Free energy of the repulsive lattice gas on the dice lattice

The infinite dice lattice has sites A, B and C in each cell (x,y). The bonds are A–B, A–B(−1,0), A–B(0,−1), B–C, B–C(−1,0), B–C(0,−1) and their translates, where a bare letter means cell 0. Each site holds n = 0 or 1 particles. The Boltzmann weight has a factor (1/3)^(nᵢnⱼ) for each bond and (3/2)^nᵢ for each site. Z sums these weights on a box of N sites with free boundaries. Bound p = lim (ln Z)/N, which is −βf per site.

Bounds are rounded outwards (lower ones down, upper ones up). Gaps and percentages come from the printed numbers.

Give the states 0, 1 independent probabilities (3/7, 4/7) on A and C; (25/26, 1/26) on B. By Gibbs–Bogoliubov, p is at least any state's entropy plus its mean log weight, here 0.5096 + (4/91) ln(1/3) + 0.3938 ln(3/2), so p ≥ 0.6209.

Order the sites by y, then x, then letter, and write the weight as a product of one factor W per site, which depends on that site and on a few earlier ones, its shield. Summing over the last site turns its W into a number R(shield), and so on backwards, so each site multiplies Z by between min R and max R. Moving a positive factor from some sites in one W to their translates in another leaves p unchanged, and can make R more even. Each site is numbered 0, and its shield 1, 2, … is the first k of its list, but always includes those before the semicolon, with which it interacts.
A: B(−1,0), B(0,−1); C(−1,0), C(0,−1), B(1,−1), C(1,−1), B(2,−1), C(2,−1), C(−2,0), B(3,−1)
B: A, C(−1,0), C(0,−1); B(1,−1), C(1,−1), B(2,−1), B(−1,0), C(2,−1), C(−2,0), B(3,−1)
C: B; C(1,−1), B(2,−1), B(1,−1), C(2,−1), C(−1,0), B(3,−1), B(−1,0), C(3,−1), C(−2,0)

With nothing moved, only the sites that interact with site 0 matter.
A: W = (1/3)^(n₀n₁ + n₀n₂) · (3/2)^n₀, so R(00) = 1 + 3/2 = 5/2, R(01) = R(10) = 1 + 1/2 = 3/2, R(11) = 1 + 1/6 = 7/6.
B: W = (1/3)^(n₀n₁ + n₀n₂ + n₀n₃) · (3/2)^n₀, so R(000) = 1 + 3/2 = 5/2, R(001) = R(010) = R(100) = 1 + 1/2 = 3/2, R(011) = R(101) = R(110) = 1 + 1/6 = 7/6, R(111) = 1 + 1/18 = 19/18.
C: W = (1/3)^(n₀n₁) · (3/2)^n₀, so R(0) = 1 + 3/2 = 5/2, R(1) = 1 + 1/2 = 3/2.
Hence 7/6 × 19/18 × 3/2 ≤ e^(3p) ≤ 5/2 × 5/2 × 5/2, and 0.204 ≤ p ≤ 0.917.

At k = 1, move factors from 1 of A to 0 of B; 2 of A to 0 of B; 1 of B to 0 of A; 2 of B to 0 of C; 3 of B to 0 of C and 1 of C to 0 of B.
A: W = (1/3)^(n₀n₁ + n₀n₂) · (3/2)^n₀ · (10/7)^(n₁ + n₂) · (8/9)^n₀, so R(00) = 1 + 1.333 = 2.333, R(01) = R(10) = 1.42857 + 0.63492 ≈ 2.063, R(11) = 2.041 + 0.302 = 2.343.
B: W = (1/3)^(n₀n₁ + n₀n₂ + n₀n₃) · (3/2)^n₀ · (7/10)^(2n₀) · (9/8)^(n₁ + n₂ + n₃) · (7/11)^n₀, so R(000) = 1 + 0.468 = 1.468, R(001) = R(010) = R(100) = 1.125 + 0.175 = 1.300, R(011) = R(101) = R(110) = 1.2656 + 0.0658 ≈ 1.331, R(111) = 1.423828 + 0.024665 ≈ 1.448.
C: W = (1/3)^(n₀n₁) · (3/2)^n₀ · (8/9)^(2n₀) · (11/7)^n₁, so R(0) = 1 + 32/27 = 59/27, R(1) = 11/7 + 352/567 = 1243/567.
Hence, rounding outwards, 2.063 × 1.300 × 59/27 ≤ e^(3p) ≤ 2.344 × 1.468 × 1243/567, and 0.589 ≤ p ≤ 0.674.

At k = 4, move factors from 1 of A to 0 of B; 2 of A to 0 of B; 1 of B to 0 of A; 2 of B to 0 of C; 3 of B to 0 of C; 1 of C to 0 of B and 1,2 of A to 0,4 of B.
A: W = (1/3)^(n₀n₁ + n₀n₂) · (3/2)^n₀ · (21/13)^(n₁ + n₂) · (15/17)^n₀ · (7/9)^(n₁n₂), so R(0000) = R(0001) = R(0010) = R(0011) = 1 + 45/34 = 79/34, and otherwise R = 1029/442.
B: W = (1/3)^(n₀n₁ + n₀n₂ + n₀n₃) · (3/2)^n₀ · (13/21)^(2n₀) · (17/15)^(n₁ + n₂ + n₃) · (16/25)^n₀ · (9/7)^(n₀n₄), so R(0000) = 1.368, R(0001) = 1.473, R(0010) = R(0100) = R(1000) = 1.133 + 0.139 = 1.272, R(0011) = R(0101) = R(1001) = 1.312, R(0110) = R(1010) = R(1100) = 1.337, R(0111) = R(1011) = R(1101) = 1.352, R(1110) = 1.476, R(1111) = 1.4557 + 0.0255 ≈ 1.481.
C: W = (1/3)^(n₀n₁) · (3/2)^n₀ · (15/17)^(2n₀) · (25/16)^n₁, so R(1000) = R(1001) = R(1010) = R(1011) = R(1100) = R(1101) = R(1110) = R(1111) = 1.563 + 0.608 = 2.171, and otherwise R = 2.168.
Hence, rounding outwards, 79/34 × 1.272 × 2.167 ≤ e^(3p) ≤ 1029/442 × 1.482 × 2.171, and 0.619 ≤ p ≤ 0.672.

Next, arbitrary moved factors are optimized for each side separately, the lower one by a local search. The upper bound is then the Markov entropy decomposition, which replaces the entropy per site by that of a site given its shield. Gaps are relative to Δ = p − 0.3466, the gain over uniformly random states, which is 0.290 at the midpoint of the best bounds.
k | shield states | p ≥ | p ≤ | gap/Δ | time
1 | 14 | 0.629 | 0.670 | 14% | 0.2 s
2 | 16 | 0.629 | 0.654 | 8.6% | 0.2 s
3 | 24 | 0.630 | 0.654 | 8.3% | 0.2 s
4 | 48 | 0.6360 | 0.6386 | 0.90% | 0.2 s
6 | 192 | 0.63694 | 0.63732 | 0.13% | 0.3 s
8 | 768 | 0.637017 | 0.637116 | 0.034% | 1 s
10 | 3,072 | 0.637051 | 0.637069 | 0.0062% | 30 s

Adding C(0,−1) for A, B(1,−1) for B and B(1,−1) for C at k = 4 divides the gap by 9.2, while adding C(−1,0) for A and B(2,−1) for C at k = 3 removes 4.0% of it. The Bethe approximation, 0.63656, lies 0.17% of Δ below the best lower bound. At k = 6, the upper bound is 0.917 with nothing moved, 0.6692 with one-site factors, 0.64046 with pairs, 0.63738 with triples and 0.63732 with four-site factors, as with all factors.

The local distribution that attains the k = 10 upper bound has, uncertified, ⟨nᵢnⱼ⟩ = 0.025 and ⟨nᵢ⟩ = 0.384, against 0.022 and 0.394 in the product state. With the weight (3/2)^(nᵢ) changed to w^(nᵢ), w = 150/101 gives p ≤ 0.633254 and w = 303/200 gives p ≤ 0.640900. As p is convex in ln w, with slope ⟨nᵢ⟩, chords to p ≥ 0.637051 prove 0.3815 ≤ ⟨nᵢ⟩ ≤ 0.3869, averaged over sites.